An electron around a charged core in a ring with a magnetic field: local-energy bounds

In effective atomic units, H = ½(−i∇ + A)² − 1/r acts in the 2D continuum region 2 < r < 6, with ψ = 0 on both walls. The vector potential A_φ = 0.05r describes a uniform field B = 0.1. States go as e^(imφ). Bound E, the lowest level with m = −1, from both sides. Levels are counted within that sector.

Bounds, including intermediate ones, are rounded outwards (lower ones down, upper ones up). Gaps and shortfalls come from the printed numbers.

Here ½(m/r + A_φ)² = 0.5/r² − 0.05 + 0.00125r². Since −1/r − 0.05 + 0.00125r² ≥ −0.545, and the lowest level without it is at least 0.3344, E ≥ −0.2106. The terms −0.05 + 0.00125r² are at least −0.045. Removing the walls at r = 2 and 6 lowers every level, to the Coulomb level n = 1 + 1/2 = 3/2, so E ≥ −1²/(2·1.5²) − 0.045 ≥ −0.2673. A share 0.82 of the kinetic energy holds −1/r above its level n = 3/2, −(2/9)/0.82. The other 0.18 sees the empty cavity, whose lowest level exceeds 0.3344, so E ≥ 0.18·0.3344 − (2/9)/0.82 − 0.045 ≥ −0.2559.

Put r = 2 + 4x and write the radial function as f(x). On 0 < x < 1,
  Hf = [−(25 + 100x + 100x²)f″ − (50 + 100x)f′ − (336 + 928x + 64x² − 128x³ − 64x⁴)f]/(800 + 3200x + 3200x²).
The boundary conditions are f(0) = 0 and f(1) = 0. If f > 0 inside, E lies between the extremes of the local energy e = Hf/f (Barta). For e to stay finite, f needs f″(0) = −2f′(0) and f″(1) = −(2/3)f′(1).

Degree 4 allows:
  f = x(1 − x)(5 − 2x²) = 5x − 5x² − 2x³ + 2x⁴,
  f′ = 5 − 10x − 6x² + 8x³,
  f″ = −10 − 12x + 24x²,
  (800 + 3200x + 3200x²)·Hf = −380x − 60x² + 3992x³ − 1056x⁴ − 2048x⁵ − 704x⁶ + 128x⁷ + 128x⁸,
  e = (−95 − 110x + 888x² + 624x³ + 112x⁴ − 64x⁵ − 32x⁶)/(1000 + 4000x + 3600x² − 1600x³ − 1600x⁴).
Expand both polynomials in x^j(1 − x)^(6 − j):
j | numerator | denominator | ratio
0 | −95 | 1000 | −0.095
1 | −680 | 10000 | −0.068
2 | −1087 | 38600 | −0.028
3 | 1176 | 72800 | 0.016
4 | 4787 | 70200 | 0.068
5 | 4464 | 32400 | 0.138
6 | 1323 | 5400 | 0.245
The denominators are positive, so f has no other zero and e is a weighted mean of the ratios. Rows 0 and 6 prove −0.095 ≤ E ≤ 0.245.

Degree 6 does better:
  f = x(1 − x)(45 − 52x² + 36x³ − 8x⁴) = 45x − 45x² − 52x³ + 88x⁴ − 44x⁵ + 8x⁶,
  f′ = 45 − 90x − 156x² + 352x³ − 220x⁴ + 48x⁵,
  f″ = −90 − 312x + 1056x² − 880x³ + 240x⁴,
  (800 + 3200x + 3200x²)·Hf = 1680x + 3960x² + 1952x³ − 20472x⁴ + 17168x⁵ − 5824x⁶ + 3328x⁷ − 512x⁸ − 1792x⁹ + 512x¹⁰,
  e = (210 + 705x + 949x² − 1610x³ + 536x⁴ − 192x⁵ + 224x⁶ + 160x⁷ − 64x⁸)/(4500 + 18000x + 12800x² − 17200x³ − 7200x⁴ + 11200x⁵ − 3200x⁶).
Expand both polynomials in x^j(1 − x)^(8 − j):
j | numerator | denominator | ratio
0 | 210 | 4500 | 0.04667
1 | 2385 | 54000 | 0.04417
2 | 11764 | 264800 | 0.04443
3 | 30649 | 689600 | 0.04444
4 | 46096 | 1043800 | 0.04416
5 | 41267 | 948400 | 0.04351
6 | 21684 | 511200 | 0.04242
7 | 6435 | 151200 | 0.04256
8 | 918 | 18900 | 0.04857
Rows 6 and 8, rounded outwards, prove 0.04241 ≤ E ≤ 0.04858.

The next level in the sector is Δ ≈ 0.921 higher. Polynomials fitted to flatten e about a numerical solution's energy, checked exactly, give:
degree | lower | upper | gap/Δ | seconds
6 | 0.0432 | 0.0446 | 0.0015 | 0.009
8 | 0.04373 | 0.04417 | 4.8e-4 | 0.01
10 | 0.043898 | 0.043968 | 7.6e-5 | 0.02
12 | 0.0439281 | 0.0439362 | 8.8e-6 | 0.02
15 | 0.04393195 | 0.04393222 | 2.9e-7 | 0.02

At E ≈ 0.04393 the eigenfunction's series begins x − x² − 1.14x³ + 1.86x⁴ − 0.582x⁵, and f/45 begins x − x² − 1.16x³ + 1.96x⁴ − 0.978x⁵. The printed f of degree 6 has ⟨r⟩ ≈ 3.927, against 3.927 for the eigenfunction (both uncertified). Its bounds are 0.0067 Δ apart, while its mean energy is only 1.3e-7 Δ above E (from unrounded values). The comparison bounds fall short of the best upper bound by 0.28 Δ (potential's minimum), 0.34 Δ (free atom) and 0.33 Δ (shared kinetic energy).

Local-energy bounds on the lowest level at five values of m:
m | lower | upper
1 | 0.14393 | 0.14394
0 | 0.05754 | 0.05755
−1 | 0.04393 | 0.04394
−2 | 0.10058 | 0.10059
−3 | 0.22056 | 0.22057
So E lies below every level of m = 1, 0, −2 and −3.